Quantum bond vibrations in a C₂₄H₁₈⁺ skeleton with one six-membered ring and three eight-membered rings

In a Su–Schrieffer–Heeger model without Coulomb terms, 23 π electrons in all, each of spin ½, move on 24 carbon atoms, bonded along 1–2–3–4–5–6–7–8–9–10–11–12–13–14–1, 5–12, 7–20–19–18–17–16–15–8, 17–24–23–22–21–18. The one-electron matrix h has −t on each of the 27 bonds, and each t is the coordinate of its own untruncated oscillator, with the potential (t − 1)²/κ and the quantum ω. In units of an unstrained bond's hopping, κ = 0.4 and ω = 0.05. Enclose the ground energy E, counted from the free oscillators' zero-point energy.

Bounds are rounded outwards (lower ones down, upper ones up), and both terms of a bond's energy are rounded so as to lower it. The tables' gaps come from the printed numbers.

At t = 1, det(x + h) = x²⁴ − 27x²² + 315x²⁰ − 2087x¹⁸ + 8677x¹⁶ − 23595x¹⁴ + 42372x¹² − 49480x¹⁰ + 35971x⁸ − 14966x⁶ + 3061x⁴ − 234x² + 1. The occupied Hückel levels are −2.380, −2.232, −1.983, −1.687, −1.630, −1.478, −1.357, −1.261, −0.919, −0.539, −0.409, −0.067, the last singly, which before rounding give −31.816. A Lewis structure that doubles 1–14, 2–3, 4–5, 6–7, 8–9, 10–11, 12–13, 15–16, 17–24, 18–21, 19–20, at t = 1.4, gives E ≤ −11·2.4 = −26.4.

At any geometry the electrons' energy is at least −tr|X| − μ, with X = h − μ, and tr|X| ≤ tr(A + XA⁻¹X)/2 for every matrix A > 0. That is quadratic in the t's, so H lies above a set of softened harmonic oscillators. For μ = 0 and a diagonal A, each atom adds −A/2. A bond gains −ct², with c the mean of 1/A on its two atoms, and its ground energy is −c/(1 − κc) + (ω/2)(√(1 − κc) − 1).
A = 1.9, as in McClelland's bound, gives E ≥ −24·0.95 − 27(0.6667 + 0.0028) = −40.8765. Better, take A = 1.8 on the 18 atoms with two bonds and 2.2 on the six atoms with three bonds:
twelve bonds of type 2–2: c = 5/9, 1 − κc = 7/9, energy −0.7143 − 0.003
twelve bonds of type 2–3: c = 50/99, 1 − κc = 79/99, energy −0.633 − 0.0027
three bonds of type 3–3: c = 5/11, 1 − κc = 9/11, energy −0.5556 − 0.0024
So E ≥ −(18·1.8 + 6·2.2)/2 − 12·0.7173 − 12·0.6357 − 3·0.558 = −40.71.

From above, relaxing the bonds to t = 1 + κp, with p the bond order, moves the levels to −2.91, −2.74, −2.43, −2.11, −2.02, −1.85, −1.69, −1.56, −1.16, −0.71, −0.52, −0.12, at an elastic cost of 3.865. From the unrounded levels, that determinant gives E ≤ −35.667, and mixing in states with one phonon and one electron–hole pair gives E ≤ −35.702 (70 ms). The tables give upper minus lower bound relative to the upper bound's gain over Hückel, here 3.886. The choice A = |X|, with μ at the Fermi level, makes the inequality exact at one geometry, but here μ lies on the half-filled level, so |X| is singular. The first two rows are worked above, and the last bound is a separate certificate with a full matrix A.
A | E ≥ | gap
a number | −40.8765 | 133%
by number of bonds | −40.71 | 129%
optimized (30 ms) | −35.926 | 5.8%

The optimized A leaves frequencies of 0.43 to 0.90 times ω. Against the determinant it loses 0.259, 29% of that in the potential's minimum and 71% in zero-point energy, while the phonon admixture gains 0.035. Uncertified:
bonds | relaxed t | mean t in the lower bound
1–2 | 1.25 | 1.26
1–14, 2–3, 5–6, 11–12, 17–24, 18–21 | 1.25 | 1.24
3–4, 13–14 | 1.26 | 1.26
4–5 | 1.23 | 1.23
5–12 | 1.13 | 1.14
6–7, 8–9 | 1.24 | 1.24
7–8 | 1.18 | 1.17
7–20 | 1.19 | 1.19
8–15 | 1.18 | 1.19
9–10, 22–23 | 1.26 | 1.25
10–11 | 1.25 | 1.25
12–13 | 1.23 | 1.22
15–16, 19–20 | 1.32 | 1.31
16–17, 18–19 | 1.17 | 1.17
17–18 | 1.21 | 1.21
21–22, 23–24 | 1.27 | 1.27

one change | range of relaxed t | E ≥, optimized A | E ≤ | gap
ω = 0.03 | as above | −35.849 | −35.689 | 4.1%
ω = 0.3 | as above | −36.677 | −35.841 | 21%
ω = 0.5 | as above | −37.190 | −35.927 | 31%
ω = 1 | as above | −38.341 | −36.091 | 53%
κ = 0.1 | 1.03 to 1.08 | −32.870 | −32.786 | 8.7%
κ = 0.2 | 1.07 to 1.15 | −33.892 | −33.758 | 6.9%
κ = 0.3 | 1.10 to 1.23 | −34.910 | −34.730 | 6.2%
κ = 1.2 | 1.34 to 2.02 | −44.175 | −43.535 | 5.5%
κ = 1.5 | 1.43 to 2.29 | −47.371 | −46.542 | 5.6%